He⁺ in a spherical cavity with a screening cloud: Temple and Lehmann bounds

In atomic units, H = −½∇² − 2/r + 1 − (1/27)r² acts in the 3D continuum region r < 3, with ψ = 0 at r = 3. The terms after the first two are the potential of a uniform cloud of charge −2 that fills the ball. Enclose E, the lowest level with ℓ = 0. Levels are counted within that sector.

Bounds, including intermediate ones, are rounded outwards (lower ones down, upper ones up). Gaps and percentages come from the printed numbers.

If E < ρ ≤ E₂, the second level, then (H − E)(H − ρ) ≥ 0. That gives Temple's E ≥ ⟨H⟩ − variance/(ρ − ⟨H⟩) whenever ⟨H⟩ < ρ. The terms 1 − (1/27)r² are at least 2/3. Removing the wall at r = 3 lowers every level, to the Coulomb level n = 2, so E₂ ≥ −2²/(2·2²) + 2/3 ≥ 0.1666. A share 0.95 of the kinetic energy holds −2/r above its level n = 1, −2/0.95. The other 0.05 sees the empty cavity, whose second level exceeds 2.193, so E₂ ≥ 0.05·2.193 − 2/0.95 + 2/3 ≥ −1.329. The tangent 2/r ≤ (1/8)/r² + 8 turns the empty cavity's Bessel order 1/2 into 0. That function's second positive zero exceeds 5.52, so E₂ ≥ 5.52²/18 − 8 + 2/3 ≥ −5.641. Rounding down, take ρ = 0.1.

Put r = 3x and write the radial function as f(x). On 0 < x < 1,
  Hf = [−x f″ − 2f′ − (12 − 18x + 6x³)f]/(18x).
The measure is x² dx, and f needs f(1) = 0. The first four basis functions are
  f₁ = 1 − x,  Hf₁ = −(5/9)/x + 5/3 − x − (1/3)x² + (1/3)x³
  f₂ = x − x²,  Hf₂ = −(1/9)/x − 1/3 + (5/3)x − x² − (1/3)x³ + (1/3)x⁴
  f₃ = x² − x³,  Hf₃ = −1/3 + (5/3)x² − x³ − (1/3)x⁴ + (1/3)x⁵
  f₄ = x³ − x⁴,  Hf₄ = −(2/3)x + (4/9)x² + (5/3)x³ − x⁴ − (1/3)x⁵ + (1/3)x⁶
i, j | ⟨fᵢ, fⱼ⟩ | ⟨fᵢ, Hfⱼ⟩ | ⟨Hfᵢ, Hfⱼ⟩
1, 1 | 1/30 | −13/1890 | 493/11340
1, 2 | 1/60 | 13/7560 | 433/22680
2, 2 | 1/105 | 17/3780 | 149/10395
1, 3 | 1/105 | 1/378 | 137/12474
2, 3 | 1/168 | 4/945 | 13/990
3, 3 | 1/252 | 17/4158 | 12169/810810
1, 4 | 1/168 | 1/420 | 359/41580
2, 4 | 1/252 | 37/10395 | 12515/972972
3, 4 | 1/360 | 299/83160 | 78599/4864860
4, 4 | 1/495 | 5363/1621620 | 14893/810810

Alone, f₁ has ⟨H⟩ = −13/63 ≈ −0.206 and variance 1.262. Subtracting 1.262/0.306 ≈ 4.12 gives E ≥ −4.33.
The 2×2 secular equation 2268ε² − 1548ε − 1937 = 0 has roots −0.64388 and 1.3265 (rounded up), so E ≤ −0.64388. Lehmann's vector, which maximizes the Temple bound, is near
  f = 3f₁ − 2f₂ = 3 − 5x + 2x²,
  Hf = −(13/9)/x + 17/3 − (19/3)x + x² + (5/3)x³ − (2/3)x⁴,
with ⟨H⟩ = −122/261 ≈ −0.467 and variance 1.371. Subtracting 1.371/0.567 ≈ 2.42 gives E ≥ −2.89.
The 3×3 secular equation 5346ε³ − 22626ε² − 3777ε + 19706 = 0 has roots −0.91741, 0.95870 and 4.1911 (rounded up), so E ≤ −0.91741. Lehmann's vector is near
  f = 4f₁ − 8f₂ + 5f₃ = 4 − 12x + 13x² − 5x³,
  Hf = −(4/3)/x + 23/3 − (52/3)x + 15x² − x³ − (13/3)x⁴ + (5/3)x⁵,
with ⟨H⟩ = −2614/3333 ≈ −0.784 and variance 1.320. Subtracting 1.320/0.884 ≈ 1.49 gives E ≥ −2.28.
The 4×4 secular equation ε⁴ − 12.4460ε³ + 29.4947ε² + 14.0706ε − 29.4674 ≈ 0 has roots −1.0068, 0.93339, 3.4616 and 9.0580 (rounded up), so E ≤ −1.0068. Lehmann's vector is near
  f = 3f₁ − 11f₂ + 15f₃ − 7f₄ = 3 − 14x + 26x² − 22x³ + 7x⁴,
  Hf = −(4/9)/x + 11/3 − (50/3)x + (287/9)x² − 22x³ − (5/3)x⁴ + (22/3)x⁵ − (7/3)x⁶,
with ⟨H⟩ = −12068/12051 ≈ −1.0014 and variance 0.54656. Subtracting 0.54656/1.1014 ≈ 0.4962 gives E ≥ −1.498.

More polynomials close the gap, which is given relative to Δ = E₂ − E ≈ 1.96:
functions | Ritz upper | Temple with Ritz's vector | Lehmann lower | gap/Δ | seconds
1 | −0.2 | −4.4 | −4.4 | 2.1 | 0.001
2 | −0.6 | −3.5 | −2.9 | 1.2 | 0.002
3 | −0.9 | −2.6 | −2.3 | 0.71 | 0.003
4 | −1.00 | −1.52 | −1.46 | 0.23 | 0.004
6 | −1.0242 | −1.0328 | −1.0288 | 0.0023 | 0.007
8 | −1.024317 | −1.024345 | −1.024329 | 6.1e-6 | 0.01
11 | −1.02431774289 | −1.02431774338 | −1.02431774305 | 8.2e-11 | 0.03

The lower bound that each floor gives, with four functions (the last is min Hψ/ψ for a polynomial with one node):
floor | ρ | Lehmann
free atom | 0.1666 | −1.427
shared kinetic energy | −1.329 | no bound
inverse-square tangent | −5.641 | no bound
local energy | 0.93 | −1.062
At ρ = 0.1, raising the lower bound from −1.46 to −1.02431774305 closes 95% of the 4-function gap.

The sector's lowest level of H + g/r is concave in g, with slope ⟨1/r⟩. Local-energy bounds put it above −0.8306 at g = 0.1, above −1.2280 at g = −0.1 and below −1.0243 at g = 0. The two chords give 1.93 ≤ ⟨1/r⟩ ≤ 2.04.